The number of promoted electrons in BeH₂ from energy bounds alone

BeH₂ is linear, in the order H–Be–H along z. It has Be–H = 1.33 Å. Ĥ is the Coulomb Hamiltonian of 4 electrons in all 12 6-31G orbitals outside a frozen core of 2 electrons, where Hartree–Fock (RHF) fills 2σg² 1σu². Its rounded integrals define a finite-basis problem, not the continuum one. Energies are in mEh, with totals counted from E(RHF) = −15.759 Eh. The Fock levels are 2σg −486 (57% on H), 1σu −447 (51% on H), 1πu 89 (100% on Be), 3σg 204, 2σu 290, 4σg 438, 2πu 471, 3σu 586, 5σg 1215 and 4σu 1467. Percentages are uncertified weights of orbitals on sets of like atoms and, below, of vectors in excitations i → a of the RHF determinant (only the largest are listed).

ψ is the lowest of 332 ¹Ag states (in D₂h), and A is the number of promoted electrons, the total occupation of the orbitals that RHF leaves empty. Operators are projected on these states. Enclose ⟨A⟩ in ψ from the concavity of the lowest energy of Ĥ + λA, using a sharp floor under the second level and these trial states, found anew at each λ in fixed orbitals: Ritz vectors in the Hartree–Fock determinant's Krylov spaces. Bounds are rounded outwards. Widths are taken from the printed bounds; other table entries, intermediate steps and diagnostics use unrounded values.

As exceptions, the worked example's bounds on ⟨A⟩, its δ, each λ* and ratios quoted in the text come from the printed numbers. The Ritz bound U is rounded up, and Temple's L down.

The RHF value is 0. A's spectrum lies between A₋ = 0 and A₊ = 4. With ψ as a trial state, the lowest ¹Ag level of Ĥ + λA obeys E₀(λ) ≤ E₀(0) + λ⟨A⟩. So ⟨A⟩ is enclosed by a Ritz bound U ≥ E₀(0) and Temple's L = E − σ²/(β − E) ≤ E₀(±λ), where E and σ are a trial state's mean energy and spread. β is the second level (at λ = 0, 61% 2σg → 3σg) rounded down, and is proved by an untimed Cholesky factorization after lifting the lowest state. λ is in mEh.

Krylov 4 (4 functions) has U = −39.43. At λ = 200, L = −31.009 − 17.046²/(607 + 31.009) ≈ −31.47, so ⟨A⟩ ≥ (−31.47 + 39.43)/200 ≈ 0.039. At λ = −100, L = −45.944 − 38.464²/(207 + 45.944) ≈ −51.80, so ⟨A⟩ ≤ (−39.43 + 51.80)/100 ≈ 0.124.
λ | E | σ | β | L | ⟨A⟩
−500 | −167.13 | 282 | −660 | none | –
−200 | −55.47 | 55.8 | 26 | −93.75 | ≤ 0.272
−100 | −45.94 | 38.5 | 207 | −51.80 | ≤ 0.124
−50 | −42.41 | 32.7 | 290 | −45.63 | ≤ 0.124
−20 | −40.57 | 29.8 | 335 | −42.95 | ≤ 0.176
0 | −39.44 | 28.1 | 364 | −41.40 | –
50 | −36.89 | 24.5 | 431 | −38.17 | ≥ 0.025
100 | −34.67 | 21.5 | 492 | −35.56 | ≥ 0.038
200 | −31.01 | 17.0 | 607 | −31.47 | ≥ 0.039
500 | −23.71 | 9.78 | 927 | −23.82 | ≥ 0.031
1000 | −17.19 | 5.18 | 1440 | −17.22 | ≥ 0.022

Summed over excited states, the uncertified curvature −E₀″(0) is χ = 2×0.110²/405 (61% 2σg → 3σg) + 2×0.0578²/550 (33% 1σu² → 1πu²) + 2×0.178²/965 (23% 2σg² → 3σg²) + 2×0.0851²/1211 (15% 2σg² → 2σu²) + … ≈ 0.000235. If the uncertainty δ = U − L(0) = 1.97 and χ stayed constant, ±λ would give a width of 2δ/λ + χλ, which is least, 0.061, at λ* = √(3.94/0.000235) ≈ 130. Of the actual 0.085, rounding aside, about 49% comes from the errors of L, 38% from curvature and the rest from the error of U. Upper bounds E cannot replace L: doing so at λ = ±20 would claim [0.0533, 0.0567], and miss the true 0.0608.

For each trial space, trying round λ in a range set by λ*, the excitation gap and A's spread, and with the width in units of 0.0608, the distance from RHF's 0 to the uncertified true 0.0608:
trial | dimension | ms each | δ | λ* | best λ tried | lower | upper | width
RHF | 1 | <0.1 | 180 | 1200 | 2000, −100 | A₋ | 3.2 | 53
Krylov 2 | 2 | 0.1 | 27 | 480 | 1000, −100 | 0.01 | 0.58 | 9.4
Krylov 4 | 4 | 0.3 | 2.0 | 130 | 200, −100 | 0.039 | 0.124 | 1.4
Krylov 6 | 6 | 0.4 | 0.37 | 56 | ±50 | 0.050 | 0.081 | 0.51
Krylov 8 | 8 | 0.5 | 0.051 | 21 | ±20 | 0.056 | 0.067 | 0.18
Krylov 12 | 12 | 0.6 | 0.00023 | 1.4 | ±1 | 0.06049 | 0.06119 | 0.012

From Krylov 4 to Krylov 12, δ shrinks 8700-fold and the width 120-fold. Every other configuration has A ≥ 1, so the RHF determinant has a weight of at least 0.93881 in ψ. The largest changes of occupation from RHF are 2σg −0.032, 1σu −0.028, 1πu +0.011, 3σg +0.017 and 3σu +0.009 (uncertified).

Varying Be–H, with new orbitals but λ kept near its best value above, Krylov 12 gives:
Be–H | RHF value | β − U | δ | λ | lower | upper
1.20 Å | 0 | 434 | 0.00021 | ±2 | 0.05256 | 0.05316
1.33 Å | 0 | 404 | 0.00023 | ±1 | 0.06049 | 0.06119
1.60 Å | 0 | 324 | 0.00065 | ±2 | 0.0917 | 0.0934
1.80 Å | 0 | 257 | 0.0026 | ±2 | 0.1346 | 0.1390
2.10 Å | 0 | 163 | 0.039 | ±5 | 0.251 | 0.281

So ⟨A⟩ rises at each step from 1.20 Å to 2.10 Å.